Boundary terms in a cluster bound for the t–J model on the triangular lattice at n = 2/3

Spin-½ electrons move on an infinite two-dimensional lattice, and the operators c are projected so that no site is doubly occupied. The bond vectors, in the lattice basis, are (1,0), (0,1), (1,1). Each site has six bonds.

  H = Σ_bonds [−t T_ij + J(S_i·S_j − (1/4) n_i n_j)],

with T_ij = Σ_σ (c†_iσ c_jσ + h.c.), n_i = n_i↑ + n_i↓ and S_i the spin at i. Here t = −1 and J = 1.5. There are n = 2/3 electrons per site, and e is the ground-state energy per site.

Take the cluster 00 01 02 10 11 12 21 22, with sites numbered 1 to 8 in that order. Sites are named by position, so 10 is the site at (1,0). Which equalities between the means of equivalent operators raise its lower bound on e most, starting from equal weights?

Bounds are rounded outwards (lower ones down, upper ones up). Gaps and percentages come from the printed numbers.

Averaging a ground state over the lattice's symmetries keeps its energy and gives equivalent terms equal means. So if a cluster operator h has the same total coefficient, for each type of term, as one cell of H − μ Σ n_i, then e − (2/3)μ = ⟨h⟩, which is at least the lowest level λ of h over all sectors of particle number and Sᶻ. Each bound has its own best μ, and a cluster's means refer to a mixture of the lowest states of h with the right density. The cluster has the bonds 12 14 15 23 25 26 36 45 47 56 57 58 68 78. Equal weights give
  h = (3/14)(T_12 + T_14 + T_15 + T_23 + T_25 + T_26 + T_36 + T_45 + T_47 + T_56 + T_57 + T_58 + T_68 + T_78) + (9/28)(S_1·S_2 + S_1·S_4 + S_1·S_5 + S_2·S_3 + S_2·S_5 + S_2·S_6 + S_3·S_6 + S_4·S_5 + S_4·S_7 + S_5·S_6 + S_5·S_7 + S_5·S_8 + S_6·S_8 + S_7·S_8) − (9/112)(n_1 n_2 + n_1 n_4 + n_1 n_5 + n_2 n_3 + n_2 n_5 + n_2 n_6 + n_3 n_6 + n_4 n_5 + n_4 n_7 + n_5 n_6 + n_5 n_7 + n_5 n_8 + n_6 n_8 + n_7 n_8) − μ[0.125(n_1 + n_2 + n_3 + n_4 + n_5 + n_6 + n_7 + n_8)],
and e ≥ −2.0270 at μ ≈ −1.68. The largest sector has 560 states. Some of the means that should agree are (uncertified)
  T_12 −0.342, T_14 −0.596, T_15 −0.348, T_23 −0.469, T_25 −0.009, T_26 −0.285, T_45 −0.076, T_47 −0.545;
  S_1·S_2 −0.209, S_1·S_4 −0.079, S_1·S_5 −0.011, S_2·S_3 −0.085, S_2·S_5 −0.228, S_2·S_6 −0.046, S_4·S_5 −0.148, S_4·S_7 −0.166;
  n_1 n_2 0.433, n_1 n_4 0.268, n_1 n_5 0.472, n_2 n_3 0.316, n_2 n_5 0.665, n_2 n_6 0.561, n_4 n_5 0.531, n_4 n_7 0.324;
  n_1 0.587, n_2 0.773, n_3 0.498, n_4 0.627, n_5 0.862.

Upper bounds come from trial states. Uncorrelated sites, filled at random, have energy −0.5. A Fermi sea with one fixed spin direction on each site in a tripled cell (hardly any net spin, densities that differ by up to 0.50 on equivalent sites) gives e ≤ −1.2748. Separate strips holding 5/6 of the bonds, in matrix-product states of bond dimension 120, give e ≤ −1.5430. A gap is the distance from a lower bound to −1.5430, relative to the energy −0.5 + 1.5430 = 1.0430 gained over the uncorrelated sites.

If operators F and G are equivalent in the lattice, a multiple of F − G may be added to h, and the best one forces ⟨F⟩ = ⟨G⟩. Below, operators are averaged over the permutations generated by (1 8)(2 6)(4 7). We write S_ij = ½ c†_i σ c_j + h.c. (σ being the Pauli matrices). For the five types of operator whose means disagree most, among simple ones on up to three orbitals, imposing just the most violated relation gives
  T_25 − T_14, with mean 0.587: e ≥ −2.0156;
  n_1 T_25 − n_5 T_14, with mean 0.544: e ≥ −2.0180;
  n_1 T_57 − n_2 T_14, with mean 0.494: e ≥ −2.0143;
  n_2 n_5 − n_1 n_4, with mean 0.397: e ≥ −2.0145;
  T_13 − T_18, with mean 0.372: e ≥ −2.0174.
Each step below makes such trials and keeps the best, reoptimizing all coefficients. An arrow is a translation, and ~ another symmetry.
step | F | G | their sites | ⟨F⟩, ⟨G⟩ before | both after | lower bound | its rise as a share of the starting gap
1 | n_1 T_57 | n_2 T_14 | 00 11 21 ~ 01 00 10 | 0.010, −0.484 | −0.183 | −2.0143 | 2.6%
2 | n_1 T_26 | n_2 T_68 | 00 01 12 ~ 01 12 22 | −0.005, −0.333 | −0.153 | −2.0001 | 2.9%
3 | T_25 | T_23 | 01 11 ~ 01 02 | −0.153, −0.527 | −0.257 | −1.9970 | 0.6%
4 | T_15 | T_47 | 00 11 → 10 21 | −0.069, −0.492 | −0.191 | −1.9883 | 1.8%
5 | n_3 T_15 | n_1 T_78 | 02 00 11 ~ 00 21 22 | −0.072, −0.255 | −0.182 | −1.9836 | 1.0%
6 | n_1 n_8 | n_1 n_3 | 00 22 ~ 00 02 | 0.515, 0.322 | 0.431 | −1.9777 | 1.2%
7 | n_1 S_2·S_6 | n_5 S_2·S_3 | 00 01 12 ~ 11 01 02 | −0.045, −0.144 | −0.092 | −1.9655 | 2.5%
8 | S_2·S_5 | S_4·S_7 | 01 11 ~ 10 21 | −0.056, −0.210 | −0.085 | −1.9553 | 2.1%
9 | n_3 S_1·S_5 | n_2 S_7·S_8 | 02 00 11 ~ 01 21 22 | −0.064, −0.168 | −0.122 | −1.9422 | 2.7%
10 | n_5 T_24 | n_4 T_17 | 11 01 10 ~ 10 00 21 | 0.040, −0.142 | −0.019 | −1.9323 | 2.0%
11 | S_4·S_7 | S_2·S_3 | 10 21 ~ 01 02 | −0.084, −0.180 | −0.136 | −1.9222 | 2.1%
12 | S_3·S_26 | S_5·S_47 | 02 01 12 → 11 10 21 | 0.140, 0.028 | 0.090 | −1.9174 | 1.0%
13 | T_23 | T_14 | 01 02 ~ 00 10 | −0.230, −0.356 | −0.313 | −1.9087 | 1.8%
14 | S_1·S_5 | S_1·S_2 | 00 11 ~ 00 01 | −0.093, −0.187 | −0.123 | −1.9022 | 1.3%
15 | n_5 T_17 | n_1 T_24 | 11 00 21 ~ 00 01 10 | 0.009, −0.092 | 0.012 | −1.8979 | 0.9%

At step 8 the largest mismatch, 0.168 between n_5 T_12 and n_2 T_15, would have gained 0.0036, against 0.0102 for the one kept. Steps 1, 2, 5, 6, 7, 9, 10, 12 and 15 bring in operators that h did not contain. Rounded to three decimals, the final certificate, at μ = −1.566, adds to h
  0.061(n_1 T_57 − n_2 T_14) + 0.095(n_1 T_26 − n_2 T_68) + 0.323(T_25 − T_23) + 0.166(T_15 − T_47) + 0.065(n_3 T_15 − n_1 T_78) + 0.071(n_1 n_8 − n_1 n_3) + 0.12(n_1 S_2·S_6 − n_5 S_2·S_3) + 0.482(S_2·S_5 − S_4·S_7) + 0.346(n_3 S_1·S_5 − n_2 S_7·S_8) + 0.107(n_5 T_24 − n_4 T_17) + 0.294(S_4·S_7 − S_2·S_3) + 0.126(S_3·S_26 − S_5·S_47) + 0.086(T_23 − T_14) + 0.156(S_1·S_5 − S_1·S_2) + 0.082(n_5 T_17 − n_1 T_24).
With 0, 1, 2, … electrons the lowest levels are about 0.00, −0.39, −0.73, −0.825, −0.854, −0.854, −0.854, −0.854, −0.62. The proved minimum gives e ≥ −0.8543 − 1.566 × 2/3 = −1.8983. A separate certificate, not shown, has less rounded coefficients, and its own minimum over all particle numbers gives −1.8979.

Optimizing the weights of H's terms imposes 25 relations and gives −1.8786. Whole families add to that:
family | more relations | lower bound | share of that gap closed
+ n_k n_i n_j | 21 | −1.8747 | 1.2%
+ n_i n_j | 5 | −1.8762 | 0.7%
+ S_i·S_j | 5 | −1.8763 | 0.7%
+ T_ij | 5 | −1.8775 | 0.3%
+ the families on up to two orbitals together | 15 | −1.8727 | 1.8%
The single families' largest mismatches at the optimized weights are n_1 n_5 n_8 0.226 against n_1 n_2 n_3 0.194; n_1 n_8 0.443 against n_1 n_3 0.410; S_1·S_8 0.003 against S_1·S_3 −0.071; T_16 0.093 against T_35 0.036.
The last row took 2 s from a warm start, and the 15 chosen relations reach 84% of its gain over their starting point.

The gap 0.3297 of the best bound splits among the terms of H by the difference of their uncertified means:
term | coefficient per site | mean in the bound | in the best trial state | part of the gap
T_ij | 3 | −0.3097 | −0.2328 | 0.231
S_i·S_j | 4.5 | −0.1103 | −0.0852 | 0.113
n_i n_j | −1.125 | 0.3974 | 0.4101 | −0.014

Result: −1.8727 ≤ e ≤ −1.5430, a gap of 32%. The lower bound comes from adding the families on up to two orbitals together, by a separate certificate that is not shown. The best mean-field energy found, −1.2748, is too high by 0.2682 to 0.5979.